Be³⁺ in a slab of width 0.33 and in an electric field of 150: a lower bound from the local energy, built term by term

An electron moves at distance r from a nucleus of charge 4 fixed at the origin. An electric field of 150 is parallel to z. A hard wall confines it to −0.03 ≤ z ≤ 0.3. E is the ground-state energy. In atomic units
  H = −∇²/2 + V, with V = 150z − 4/r.
A large variational calculation gives E ≈ 53.9641 (computed). The task is to prove a lower bound without a basis set.

The configurations are |z| ≤ r with −0.03 ≤ z ≤ 0.3. The lowest state is unique and has no nodes, so it is a function of r and z. With Δ = ∇²,
  |∇r|² = 1, |∇z|² = 1, ∇r·∇z = z/r, Δr = 2/r, Δz = 0.

The local energy of φ = exp(−S) is
  W = Hφ/φ = V + ΔS/2 − |∇S|²/2.
For any state ψ of this form, integration by parts gives ⟨ψ|H − W|ψ⟩ = ∫|∇ψ − ψ∇φ/φ|²/2 ≥ 0, so E ≥ inf W (Barta's inequality). Here S must be finite inside the region. It may have cusps, but no kink across a surface, which would add a delta function to W. W is concave in the coefficients of S, so optimizing them is a convex problem with one constraint for each configuration, and only a few constraints are active. Adding a multiple of f to S changes W at the rate Δf/2 − ∇S·∇f. It can raise the best bound by at most its coefficient times the sum of these rates, weighted by the active constraints' Lagrange multipliers. Limits are for ε → 0⁺. Where W diverges, the constraint is that its leading coefficient is not negative, and the rates are those of that coefficient. The rates use the printed coefficients. Multipliers and optimized values are only computed. The multipliers add up to 1, apart from those where W diverges, and negligible ones are left out. “Proved” means that W ≥ the bound, with its denominators cleared, was verified rigorously for all configurations by Bernstein subdivision. Proved bounds are rounded down, and the gaps and their percentages come from the bounds and E as printed.

Start with S = αr + βz + γ ln(0.03 + z) + δ ln(0.3 − z), for which
  W = (α − 4)/r − α²/2 + 150z − δ/(2(0.3 − z)²) − γ/(2(0.03 + z)²) − (β − δ/(0.3 − z) + γ/(0.03 + z))²/2 − αz(β − δ/(0.3 − z) + γ/(0.03 + z))/r.
With δ = −0.9, γ = −0.9, β = 0.04 and α = 4.03, E ≥ 41.6 is proved, which leaves a gap of 12 to the computed E.
At the optimum, the active constraints are:
  (1) r = 1/ε + 0.09, z = 0.09 (far away, at 90° to +z): multiplier 0.71
  (2) r = 0.227, z = 0.227 (along +z): multiplier 0.26
  (3) r = 0.0048, z = −0.0048 (along −z): multiplier 0.03
Constraint (1) lies on r = 1/ε + z, where
  W → −α²/2 + 150z − 50δ/(3 − 10z)² − γ/(2(0.03 + z)²) − (β − 10δ/(3 − 10z) + γ/(0.03 + z))²/2.

Each new term comes from a scan of simple ones, with constants sized from the variational wave function. Every candidate in turn is added, with all the coefficients roughly optimized, and one is picked by how much of the gap it closes, with a penalty for a long Δf. The other candidates shown are sampled afterwards, favouring those that gain, but leaving out any that beat it or nearly tie. Pairs of the candidates shown are tried too, though some may be skipped. A pair is kept only if it looks clearly better than those tried that include the term picked and have no tiny coefficient. The search also tries dropping a term that it added earlier, or changing any constant in it. These tries are reported only when they are adopted.

Round 1. About 50 candidates are tried for a term ηf, including these:
  f = z³/(0.3 + r)², Δf = 6z/(0.3 + r)² − 16z³/(r(0.3 + r)³) + 6z³/(0.3 + r)⁴.
  f = r² − z², Δf = 4. It makes ε²W → −2η² at r = 1/ε, z = 0, so η = 0.
  f = ln(1/200 + z²), Δf = 2/(1/200 + z²) − 4z²/(1/200 + z²)².
  f = z/(1 + r), Δf = 2z/(1 + r)³ − 4z/(r(1 + r)²).
  f = ln(0.02 + z²), Δf = 2/(0.02 + z²) − 4z²/(0.02 + z²)².
  f = ln(0.1 + r), Δf = 2/(r(0.1 + r)) − 1/(0.1 + r)².
  f = z²/(0.1 + r²), Δf = 2/(0.1 + r²) − 14z²/(0.1 + r²)² + 8r²z²/(0.1 + r²)³.
With all the coefficients optimized again:
  f | rates at (1), (2), (3) | weighted sum | best η | bound
  z³/(0.3 + r)² | 0, −5.0, −0.12 | −1.3 | −2.6 | 44.9
  ln(1/200 + z²) | 26, −120, 130 | −8.8 | −0.043 | 42.2
  z/(1 + r) | 0, −9.8, 38 | −1.4 | −1.4 | 42.9
  ln(0.02 + z²) | 35, −88, 32 | 2.9 | 0.20 | 42.4
  ln(0.1 + r) | 0, −31, 1600 | 40 | 0.18 | 45.2
  z²/(0.1 + r²) | 0, −32, 6.5 | −8.1 | −0.46 | 44.9
Some of their pairs, including the one that looked best, as ηf + ζg:
  f | g | best η, ζ | bound
  ln(1/200 + z²) | ln(0.1 + r) | −0.066, 0.19 | 46.0
  ln(1/200 + z²) | z²/(0.1 + r²) | −0.13, −0.72 | 47.5
  z³/(0.3 + r)² | z/(1 + r) | −2.4, −0.31 | 45.0
  z³/(0.3 + r)² | z²/(0.1 + r²) | −1.7, −0.16 | 45.0
Keep ln(1/200 + z²) and z²/(0.1 + r²), so that S = αr + βz + γ ln(0.03 + z) + δ ln(0.3 − z) + η ln(1/200 + z²) + ζz²/(0.1 + r²).
With ζ = −0.7, η = −0.13, δ = −0.9, γ = −1, β = 2.9 and α = 4.1, E ≥ 47.3 is proved, which leaves a gap of 6.7.
At the optimum, the active constraints are:
  (1) r = 0.33, z = 0.08 (at 76° to +z): multiplier 0.567
  (2) r = 0.349, z = 0.102 (at 73° to +z): multiplier 0.29
  (3) r = 0.244, z = 0.244 (along +z): multiplier 0.14
  (4) r = 0.0014, z = −0.0014 (along −z): multiplier 0.003
  (5) r = 0.03, z = ε − 0.03 (at the wall, along −z): ε²W → −γ²/2 − γ/2, multiplier 39
Constraint (3) lies on r = z, where
  W = (α − 4)/z + 150z + ζ/(0.1 + z²) − 7ζz²/(0.1 + z²)² + 4ζz⁴/(0.1 + z²)³ + η/(1/200 + z²) − 2ηz²/(1/200 + z²)² − 50δ/(3 − 10z)² − γ/(2(0.03 + z)²) − (α + β + 2ζz/(0.1 + z²) − 2ζz³/(0.1 + z²)² + 2ηz/(0.005 + z²) − 10δ/(3 − 10z) + γ/(0.03 + z))²/2.

Round 2. About 50 candidates are tried for a term κf, including these:
  f = r², Δf = 6. It makes ε²W → −2κ² at r = 1/ε, z = 0, so κ = 0.
  f = z³/(0.3 + r)².
  f = ln(0.05 + z²), Δf = 2/(0.05 + z²) − 4z²/(0.05 + z²)².
  f = z⁴/(0.1 + r), Δf = 12z²/(0.1 + r) − 10z⁴/(r(0.1 + r)²) + 2z⁴/(0.1 + r)³.
  f = z/(0.1 + r)², Δf = 6z/(0.1 + r)⁴ − 8z/(r(0.1 + r)³).
With all the coefficients optimized again:
  f | rates at (1), (2), (3), (4), (5) | weighted sum | best κ | bound
  z³/(0.3 + r)² | 0.74, 0.78, −7.2, −0.044, 0 | −0.36 | −2.5 | 48.2
  ln(0.05 + z²) | 23, 15, −77, 18, 0 | 6.7 | 0.24 | 48.5
  z⁴/(0.1 + r) | 0.10, 0.15, −1.9, 0.00011, 0 | −0.17 | −7.3 | 48.4
  z/(0.1 + r)² | 20, 8.7, 14, 6900, 0 | 37 | 0.026 | 48.0
Keep ln(0.05 + z²), so that S = αr + βz + γ ln(0.03 + z) + δ ln(0.3 − z) + η ln(1/200 + z²) + ζz²/(0.1 + r²) + κ ln(0.05 + z²).
With κ = 0.3, ζ = −1, η = −0.12, δ = −0.93, γ = −0.99, β = 1.7 and α = 4.16, E ≥ 48.3 is proved, which leaves a gap of 5.7.
At the optimum, the active constraints are:
  (1) r = 0.402, z = 0.147 (at 69° to +z): multiplier 0.58
  (2) r = 0.276, z = 0.055 (at 79° to +z): multiplier 0.32
  (3) r = 0.254, z = 0.254 (along +z): multiplier 0.08
  (4) r = 0.006, z = −0.006 (along −z): multiplier 0.02
  (5) r = 0.03, z = ε − 0.03 (at the wall, along −z): ε²W → −γ²/2 − γ/2, multiplier 3.4

Round 3. About 50 candidates are tried for a term νf, including these:
  f = z/(0.1 + r)².
  f = ln(0.2 + r + z), Δf = 10/(r(1 + 5r + 5z)²).
  f = z/(0.05 + r²), Δf = 8r²z/(0.05 + r²)³ − 10z/(0.05 + r²)².
  f = r² − z². It makes ε²W → −2ν² at r = 1/ε, z = 0, so ν = 0.
  f = rz, Δf = 4z/r. It makes ε²W → −ν²/2 at r = 1/ε, z = 0, so ν = 0.
One more from the sample is left out, because its weighted sum of rates is unreliable.
With all the coefficients optimized again:
  f | rates at (1), (2), (3), (4), (5) | weighted sum | best ν | bound
  z/(0.1 + r)² | −3.8, 48, 32, 6400, 0 | 140 | 0.032 | 51.1
  ln(0.2 + r + z) | −8.9, 11, −58, 830, 0 | 10 | 0.34 | 50.2
  z/(0.05 + r²) | −6.0, 51, −30, 820, 0 | 27 | 0.079 | 50.2
Keep z/(0.1 + r)², so that S = αr + βz + γ ln(0.03 + z) + δ ln(0.3 − z) + η ln(1/200 + z²) + ζz²/(0.1 + r²) + κ ln(0.05 + z²) + νz/(0.1 + r)².
With ν = 0.032, κ = 0.7, ζ = −0.85, η = −0.03, δ = −0.99, γ = −0.977, β = −1.88 and α = 4, E ≥ 51 is proved, which leaves a gap of 3.0.
At the optimum, the active constraints are:
  (1) r = 0.37, z = 0.148 (at 66° to +z): multiplier 0.768
  (2) r = 1/ε + 0.032, z = 0.032 (far away, at 90° to +z): multiplier 0.09
  (3) r = 0.376, z = 0.034 (at 85° to +z): multiplier 0.09
  (4) r = 0.06, z = 0.06 (along +z): multiplier 0.03
  (5) r = 0.278, z = 0.278 (along +z): multiplier 0.02
  (6) r = 0.021, z = −0.021 (along −z): multiplier 0.002
  (7) r = ε, z = −ε (at the origin, along −z): εW → α − 4, multiplier 2

Round 4. Try other constants in the term ln(0.05 + z²), written as ln(k + z²):
  k = 0.01: 49.29
  k = 0.02: 49.85
  k = 0.1: 51.70
  k = 0.3: 50.57
Keep k = 0.1, so that S = αr + βz + γ ln(0.03 + z) + δ ln(0.3 − z) + η ln(1/200 + z²) + ζz²/(0.1 + r²) + κ ln(0.1 + z²) + νz/(0.1 + r)².
With ν = 0.03, κ = 1.5, ζ = −1, η = 0.02, δ = −0.94, γ = −0.938, β = −2.88 and α = 4.01, E ≥ 51.6 is proved, which leaves a gap of 2.4.

So far, S = 4.01r − 2.88z − 0.938 ln(0.03 + z) − 0.94 ln(0.3 − z) + 0.02 ln(0.005 + z²) − z²/(0.1 + r²) + 1.5 ln(0.1 + z²) + 0.03z/(0.1 + r)²
gives E ≥ 51.6. The gap is 19% of the first one. Optimized, all the terms give 51.7, and leaving out one that was added earlier would give:
  without ln(1/200 + z²): 51.5
  without z²/(0.1 + r²): 44.9
  without ln(0.1 + z²): 48.0

The search went further. Those steps are left out, as each gained little or was not proved, but they did lead to a better bound. The best one proved is E ≥ 52.3, which leaves a gap of 1.7, and comes from
  S = 3.52r − 2.36z − 0.977 ln(0.03 + z) − 0.99 ln(0.3 − z) + 1.66 ln(0.1 + z²) + 0.03z/(0.1 + r)² − 2.4z²/(0.3 + r²) − 0.2z²/(0.1 + r)² − 0.02/(0.2 + r + z).